A Landau-level droplet of nine spin-polarized fermions at L = 46 with inverse-square repulsion: bounds from smaller clusters

Nine spin-polarized fermions in the plane are restricted to one Landau level, with orbitals of angular momentum 0, 1, 2, … and total angular momentum L = 46, which leaves 41 states. A pair of relative angular momentum m (odd) has the energy V_m = 1/m, which is 1/r² in the lowest level, scaled. Bound the least interaction energy E.

Bounds are rounded outwards (lower ones down, upper ones up), the certificate's constant down, and the first term of each S(x) up. Gaps come from the printed numbers.

The energy is Σ V_m n_m, where n_m ≥ 0 is the mean number of pairs with that m, so conditions on the n_m bound it from below. The m of the 36 pairs sum to 9/2 times the part of L that isn't in the centre of mass, so Σ m n_m ≤ 9·46/2 = 207, a mean m ≤ 23/4. The optimum, on the convex hull of V_m, is n₅ = 22.5 and n₇ = 13.5, with V₅ = 0.2 and V₇ = 1/7, so E ≥ 22.5·0.2 + 13.5·(1/7) → 6.42.

The guiding-centre structure factor at wave number √x is a mean square. Averaged over directions, that says S(x) = 4.5 exp(x/2) + Σ n_m L_m(x) ≥ 0, with Laguerre's L_m. With the first term rounded up, that optimum has S(0.6) ≈ 6.08 + 22.5·(−0.534) + 13.5·(−0.504) ≈ −12.7. Imposing it at 19 points up to x = 5 gives 11.61, at n₁ ≈ 4.49, n₃ ≈ 17.00, n₇ ≈ 0.475, n₉ ≈ 9.61, n₁₃ ≈ 2.34 and n₁₅ ≈ 2.08 (rounded afterwards). The rounded certificate is V_m ≥ 0.882 − 0.0642 m + 0.616 L_m(0.6) + 0.2 L_m(0.7) + 0.0925 L_m(1.5) + 0.0783 L_m(2) for m = 1, 3, …, 45, so E ≥ 36·0.882 − 0.0642·207 − 0.616·6.08 − 0.2·6.39 − 0.0925·9.53 − 0.0783·12.24 ≥ 11.59. The unrounded certificate, which isn't printed, proves the stronger 11.61.

Clusters give another bound. Let e_k(M) be the least energy of k particles with angular momentum M. Any k of the nine have the same energy per pair as the whole, and a mean internal M ≤ 46(k − 1)/8, so the lower convex hull of e_k over all M ≤ 46 bounds that energy. Only M near the mean are listed, but the hull also takes in the others, bounded by diagonalization or by the hull for k − 1.
k = 3, mean M ≤ 23/2: for M = 7 to 16, e₃ ≥ 1.3, 1.3, 0.7543, 0.7543, 0.7236, 0.55, 0.55, 0.5452, 0.4305, 0.4305. The hull rests on M = 9 and 12, so E ≥ (36/3)·[(1/6)·0.7543 + (5/6)·0.55] ≥ 7.00.
k = 4, mean M ≤ 69/4: for M = 13 to 22, e₄ ≥ 2.4107, 1.817, 1.817, 1.7725, 1.7541, 1.2795, 1.2795, 1.2419, 1.1829, 1.026. The hull rests on M = 14 and 18, so E ≥ (36/6)·[(3/16)·1.817 + (13/16)·1.2795] ≥ 8.28.
k = 5, mean M ≤ 23: for M = 18 to 28, e₅ ≥ 3.7861, 3.7861, 3.3085, 3.3085, 2.9873, 2.9873, 2.9278, 2.4497, 2.4497, 2.3918, 2.3442. The hull rests on M = 20 and 25, so E ≥ (36/10)·[(2/5)·3.3085 + (3/5)·2.4497] ≥ 10.05.
k = 6, mean M ≤ 115/4: for M = 24 to 33, e₆ ≥ 5.9419, 5.4401, 5.4401, 5.1243, 5.1243, 4.8282, 4.3643, 4.3643, 4.3616, 4.002. The hull rests on M = 25 and 30, so E ≥ (36/15)·[(1/4)·5.4401 + (3/4)·4.3643] ≥ 11.11.
k = 7, mean M ≤ 69/2: for M = 30 to 39, e₇ ≥ 8.5443, 8.0615, 7.8245, 7.3839, 7.3839, 7.1653, 6.8057, 6.8057, 6.4951, 6.0675. The hull rests on M = 33 and 39, so E ≥ (36/21)·[(3/4)·7.3839 + (1/4)·6.0675] ≥ 12.09.
k = 8, mean M ≤ 161/4: for M = 36 to 45, e₈ ≥ 11.2684, 11.2684, 10.8411, 10.5553, 10.1153, 9.9372, 9.5664, 9.5664, 9.3849, 9.0492. The hull rests on M = 40 and 42, so E ≥ (36/28)·[(7/8)·10.1153 + (1/8)·9.5664] ≥ 12.91.

From above, the best single configuration, in the orbitals 1, 2, 3, 4, 5, 6, 7, 8, 10, has n₁, n₃, …, n₁₅ ≈ 9.01, 6.39, 5.75, 5.11, 3.92, 2.73, 1.75, 0.96 and, from all its unrounded n_m, E ≤ 13.93. Diagonalization gives 8.55, 7.47, 6.20, 4.52, 3.21, 2.08, 1.43, 1.10 and E ≤ 13.74.
bound | largest matrix | E ≥ | gap/13.74 | time
pairs | 1 | 6.42 | 53% | –
pairs and S(x) | 1 | 11.61 | 16% | 10 ms
k = 3 | 21 | 7.00 | 49% | 10 ms
k = 4 | 94 | 8.28 | 40% | 30 ms
k = 5 | 333 | 10.05 | 27% | 90 ms
k = 6 | 454 | 11.11 | 19% | 0.1 s
k = 7 | 860 | 12.09 | 12% | 0.5 s
k = 8 | 288 | 12.91 | 6.0% | 70 ms

For L = 43 to 48, the best of these methods, rerun at each L, put E in [13.87, 14.36], [13.55, 14.09], [13.23, 13.85], [12.91, 13.74], [12.60, 13.43], [12.29, 13.00].